At which order in the interaction does each density-matrix bound fail? Methyllithium (LiCH₃), (6e, 6o)

The model geometry is C3v, with these bond lengths in Å: Li–C 1.98; each C–H 1.10. Angle: H1–C–H2 106°. H is the Coulomb Hamiltonian of 6 electrons in the 6 active orbitals of a ¹A′ CASSCF/cc-pVDZ solution, with 3 inner orbitals (3 a′) kept full. The orbitals listed are the canonical Hartree–Fock orbitals of this H. This finite model is defined by its integrals in double precision, and its lower bounds say nothing about the continuum.

Orbitals (Cs labels; main atomic weights):
1 (a′): σ(C–H); H 1s 46%, C 2p 29%
2 (a′): σ(C–H1); C 2p 53%, H1 1s 31%
3 (a″): σ(C–H2, C–H3); C 2p 53%, H2/H3 1s 47%
4 (a′): σ*(C–H); H 1s 50%, C 2s 33%
5 (a′): σ*(C–H1); C 2p 40%, H1 1s 32%, non-valence 11%
6 (a″): σ*(C–H2, C–H3); H2/H3 1s 47%, C 2p 40%, non-valence 11%

The determinant Φ with occupations |222000⟩ lies at −47.0202 hartree. E is H's lowest singlet eigenvalue, in millihartree (mEh) from there, and −E will be called the correlation energy. Now let F be Φ's Fock operator and H(λ) = F + λ(H − F), with integrals again in double precision. E(λ) is its lowest singlet eigenvalue minus ⟨Φ|H(λ)|Φ⟩. How do the lower bounds on E(λ)/λ² depend on λ?

Energy bounds are rounded outwards (lower ones down, upper ones up). The gaps and percentages that follow come from the printed numbers, and are rounded up where marked ≤.

⟨H⟩ is linear in the one- and two-electron density matrices (the moments), so its minimum under conditions that every state obeys is a lower bound, here certified in interval arithmetic. The minimizing moments are called the optimum. With annihilators a, occupations n = a†a and their total N, ⟨B†B⟩ ≥ 0 for any linear combination B of monomials aa (D), a†a† (Q) or a†a (G). For aaa (T1) or a†aa (T2), the three-electron terms cancel in ⟨B†B + BB†⟩ ≥ 0. The moments are spin-invariant, and obey the sum rules ⟨X(N − 6)⟩ = ⟨XS_z⟩ = 0 for X = 1 or a†a.

The orbital energies are −682, −451, −451, 728, 760, 760 mEh. As λ → 0, E/λ² tends to the MP2 energy. In it, moving electrons i,j → a,b gives −c(x² + y² − xy)/Δ, with the repulsion integrals x = (i,a|j,b) and y = (i,b|j,a), the rise Δ in orbital energies, and c = 1, 2 or 4 orderings of the indices. The largest terms are:
1,2 → 4,5: (1,4|2,5) = −83 and (1,5|2,4) = −37, so −4×(83² + 37² − 83×37)/2621 = −7.9
1,3 → 4,6: (1,4|3,6) = 83 and (1,6|3,4) = 37, so −4×(83² + 37² − 83×37)/2621 = −7.9
2,3 → 5,6: (2,5|3,6) = −69 and (2,6|3,5) = −22, so −4×(69² + 22² − 69×22)/2422 = −6.2
3,3 → 6,6: (3,6|3,6) = 114, so −114²/2422 = −5.4
2,2 → 5,5: (2,5|2,5) = 114, so −114²/2422 = −5.4
1,1 → 4,4: (1,4|1,4) = 111, so −111²/2820 = −4.4
2,2 → 4,4: (2,4|2,4) = 45, so −45²/2358 = −0.9
From unrounded integrals, all terms add up to −41.93 (uncertified).

Bounds on E/λ², from above by the numerically exact full-CI state Ψ, with each gap as a share of that correlation energy. Pauli caps each spin orbital at one electron, and – was not solved.
λ | weight of Φ | upper | D+Pauli | DQ | DG | DQG | DQG+T1 | DQG+T1+T2
1/32 | 0.99998 | −42.2225 | −23973 (56678%) | −170.5 (304%) | −45.23 (7.1%) | −43.753 (3.6%) | −42.3978 (0.42%) | –
1/16 | 0.99993 | −42.5223 | −12070 (28285%) | −171.7 (304%) | −45.57 (7.2%) | −44.080 (3.7%) | −42.6961 (0.41%) | –
1/8 | 0.9997 | −43.1394 | −6120 (14087%) | −173.9 (303%) | −46.26 (7.2%) | −44.757 (3.7%) | −43.3118 (0.40%) | −43.1396 (≤ 0.00047%)
1/4 | 0.9988 | −44.4482 | −3147 (6980%) | −178.8 (302%) | −47.72 (7.4%) | −46.206 (4.0%) | −44.6259 (0.40%) | −44.4495 (0.0029%)
1/2 | 0.9947 | −47.4165 | −1668 (3418%) | −190.1 (301%) | −51.08 (7.7%) | −49.53 (4.5%) | −47.648 (0.49%) | −47.4261 (0.020%)
1 | 0.971 | −55.3730 | −951 (1617%) | −223.2 (303%) | −60.28 (8.9%) | −58.61 (5.8%) | −55.971 (1.1%) | −55.4577 (0.15%)
2 | 0.637 | −95.032 | −715 (652%) | −559 (488%) | −103.29 (8.7%) | −101.60 (6.9%) | −98.29 (3.4%) | −96.340 (1.4%)
−1/2 | 0.9966 | −37.8576 | −2114 (5484%) | −154.5 (308%) | −40.43 (6.8%) | −39.180 (3.5%) | −38.125 (0.71%) | −37.8602 (0.0069%)
−1 | 0.989 | −34.6927 | −1161 (3247%) | −142.8 (312%) | −37.04 (6.8%) | −35.954 (3.6%) | −35.102 (1.2%) | −34.7052 (0.036%)
seconds at λ = 1 | – | – | 0.06 | 0.07 | 0.1 | 0.1 | 0.2 | 0.8

If a gap in E goes as λᵖ, then doubling λ multiplies the gap in E/λ² by 2ᵖ⁻².
conditions | λ | p
D+Pauli | 1/32 to 1/16 | 2 + log₂(12027.4777/23930.7775) = 1.0
DQ | 1/32 to 1/16 | 2 + log₂(129.1777/128.2775) = 2.0
DG | 1/32 to 1/16 | 2 + log₂(3.0477/3.0075) = 2.0
DQG | 1/32 to 1/16 | 2 + log₂(1.5577/1.5305) = 2.0
DQG+T1 | 1/32 to 1/16 | 2 + log₂(0.1738/0.1753) = 2.0
DQG+T1+T2 | 1/2 to 1 | 2 + log₂(0.0847/0.0096) = 5.1
To judge by these couplings: D+Pauli fails already at first order; DQ, DG, DQG and DQG+T1 get the second-order (MP2) term wrong; DQG+T1+T2 has an error that falls much faster than λ².

An eigenvalue is the least value of a condition's mean square over B with coefficients of norm 1. These are uncertified, like the moments below (– if above −10⁻⁵).
λ | 1/8 | 1/4 | 1/2 | 1 | 2 | −1/2 | −1
G at the DQ optimum | −0.0082 | −0.034 | −0.14 | −0.59 | −2.0 | −0.092 | −0.26
T1 at the DQG optimum | −0.00003 | −0.00012 | −0.00049 | −0.0029 | −0.026 | −0.00027 | −0.00080
T2 at the DQG optimum | −0.00004 | −0.00016 | −0.00066 | −0.0039 | −0.038 | −0.00060 | −0.0017

At λ = 1/4, the DQ optimum violates G, for example on orbitals 4 [σ*(C–H)] and 5 [σ*(C–H1)]. Take B₁ = a†₄↑a₅↓ and B₂ = a†₅↑a₄↓.
rounded mean of | Ψ | DQ
B₁†B₁ = (1−n₄↑)n₅↓ = n₅↓ − n₄↑n₅↓ | 0.0003 | 0.0000
B₂†B₂ = n₄↓(1−n₅↑) = n₄↓ − n₄↓n₅↑ | 0.0003 | 0.0000
B₁†B₂ = a†₅↓a₄↑a†₅↑a₄↓ = −a†₅↑a†₅↓a₄↓a₄↑ | −0.0001 | −0.0009
In the last column B₁ has a mean square of about zero, which by Cauchy–Schwarz leaves no room for such a cross term. For B = B₁ + B₂, ⟨B†B⟩ = 0.0000 + 0.0000 − 2×0.0009 = −0.0018, against 0.0004 in Ψ.

At λ = 1/4, the DQG optimum violates T1, for example on orbitals 1 [σ(C–H)], 2 [σ(C–H1)], 4 [σ*(C–H)] and 5 [σ*(C–H1)]. Take B₁ = a₅↑a₄↑a₂↓ and B₂ = a₄↓a₄↑a₁↑ (braces are anticommutators).
rounded mean of | Ψ | DQG
{B₁†, B₁} = n₂↓n₄↑n₅↑ + (1−n₂↓)(1−n₄↑)(1−n₅↑) = 1 − n₂↓ − n₄↑ − n₅↑ + n₂↓n₄↑ + n₂↓n₅↑ + n₄↑n₅↑ | 0.000129 | 0.000102
{B₂†, B₂} = n₁↑n₄↑n₄↓ + (1−n₁↑)(1−n₄↑)(1−n₄↓) | 0.000083 | −0.000004
{B₁†, B₂} = [n₄↑ + (1−n₄↑)]a†₂↓a†₅↑a₄↓a₁↑ = a†₂↓a†₅↑a₄↓a₁↑ | −0.000037 | −0.000056
The last column's −0.000004 for B₂ is already impossible, and the cross term makes it worse. For B = B₁ + 2B₂, ⟨B†B + BB†⟩ = 0.000102 − 4×0.000004 − 4×0.000056 = −0.000138, against 0.000313 in Ψ.

At λ = 1/4, the DQG optimum violates T2, for example on orbitals 1 [σ(C–H)], 4 [σ*(C–H)] and 5 [σ*(C–H1)]. Take B₁ = a†₁↓a₅↑a₄↑ and B₂ = a†₅↓a₄↑a₁↑.
rounded mean of | Ψ | DQG
{B₁†, B₁} = (1−n₁↓)n₄↑n₅↑ + n₁↓(1−n₄↑)(1−n₅↑) = n₁↓ − n₁↓n₄↑ − n₁↓n₅↑ + n₄↑n₅↑ | 0.99912 | 0.99932
{B₂†, B₂} = n₁↑n₄↑(1−n₅↓) + (1−n₁↑)(1−n₄↑)n₅↓ | 0.00010 | −0.00001
{B₁†, B₂} = [n₄↑ + (1−n₄↑)]a†₅↑a†₅↓a₁↓a₁↑ = a†₅↑a†₅↓a₁↓a₁↑ | −0.00347 | −0.00524
The last column's −0.00001 for B₂ is already impossible, and the cross term makes it worse. For B = B₁ + 112B₂, ⟨B†B + BB†⟩ = 0.99932 − 12544×0.00001 − 224×0.00524 = −0.29988, against 1.47624 in Ψ.

At λ = 2, the DQ optimum violates G, for example on orbitals 1 [σ(C–H)], 3 [σ(C–H2, C–H3)], 4 [σ*(C–H)] and 6 [σ*(C–H2, C–H3)]. Take B₁ = a†₁↑a₃↑ and B₂ = a†₄↓a₆↓.
rounded mean of | Ψ | DQ
B₁†B₁ = (1−n₁↑)n₃↑ = n₃↑ − n₁↑n₃↑ | 0.111 | 0.016
B₂†B₂ = (1−n₄↓)n₆↓ = n₆↓ − n₄↓n₆↓ | 0.120 | 0.016
B₁†B₂ = a†₃↑a₁↑a†₄↓a₆↓ = a†₃↑a†₄↓a₆↓a₁↑ | −0.079 | −0.503
In the last column the cross term's size exceeds the Cauchy–Schwarz limit √(0.016×0.016) = 0.016. For B = B₁ + B₂, ⟨B†B⟩ = 0.016 + 0.016 − 2×0.503 = −0.974, against 0.073 in Ψ.

At λ = −1, the DG optimum violates Q, for example on orbitals 1 [σ(C–H)], 2 [σ(C–H1)] and 5 [σ*(C–H1)]. Take B₁ = a†₅↑a†₅↓, B₂ = a†₂↑a†₂↓ and B₃ = a†₁↑a†₁↓.
rounded mean of | Ψ | DG
B₁†B₁ = (1−n₅↑)(1−n₅↓) = 1 − n₅↑ − n₅↓ + n₅↑n₅↓ | 0.9940 | 0.9946
B₂†B₂ = (1−n₂↑)(1−n₂↓) = 1 − n₂↑ − n₂↓ + n₂↑n₂↓ | 0.0018 | 0.0019
B₃†B₃ = (1−n₁↑)(1−n₁↓) = 1 − n₁↑ − n₁↓ + n₁↑n₁↓ | 0.0013 | 0.0012
B₁†B₂ = a₅↓a₅↑a†₂↑a†₂↓ = a†₂↑a†₂↓a₅↓a₅↑ | 0.0384 | 0.0442
B₁†B₃ = a₅↓a₅↑a†₁↑a†₁↓ = a†₁↑a†₁↓a₅↓a₅↑ | 0.0103 | 0.0194
B₂†B₃ = a₂↓a₂↑a†₁↑a†₁↓ = a†₁↑a†₁↓a₂↓a₂↑ | 0.0009 | −0.0003
For B = B₁ − 13B₂ − 9B₃, the last column gives ⟨B†B⟩ = 0.9946 + 169×0.0019 + 81×0.0012 − 26×0.0442 − 18×0.0194 − 234×0.0003 = −0.1557, against 0.4303 in Ψ.

The DQ gap is 34 times the DG gap with repulsion (λ = 1), and 46 times it with attraction (λ = −1).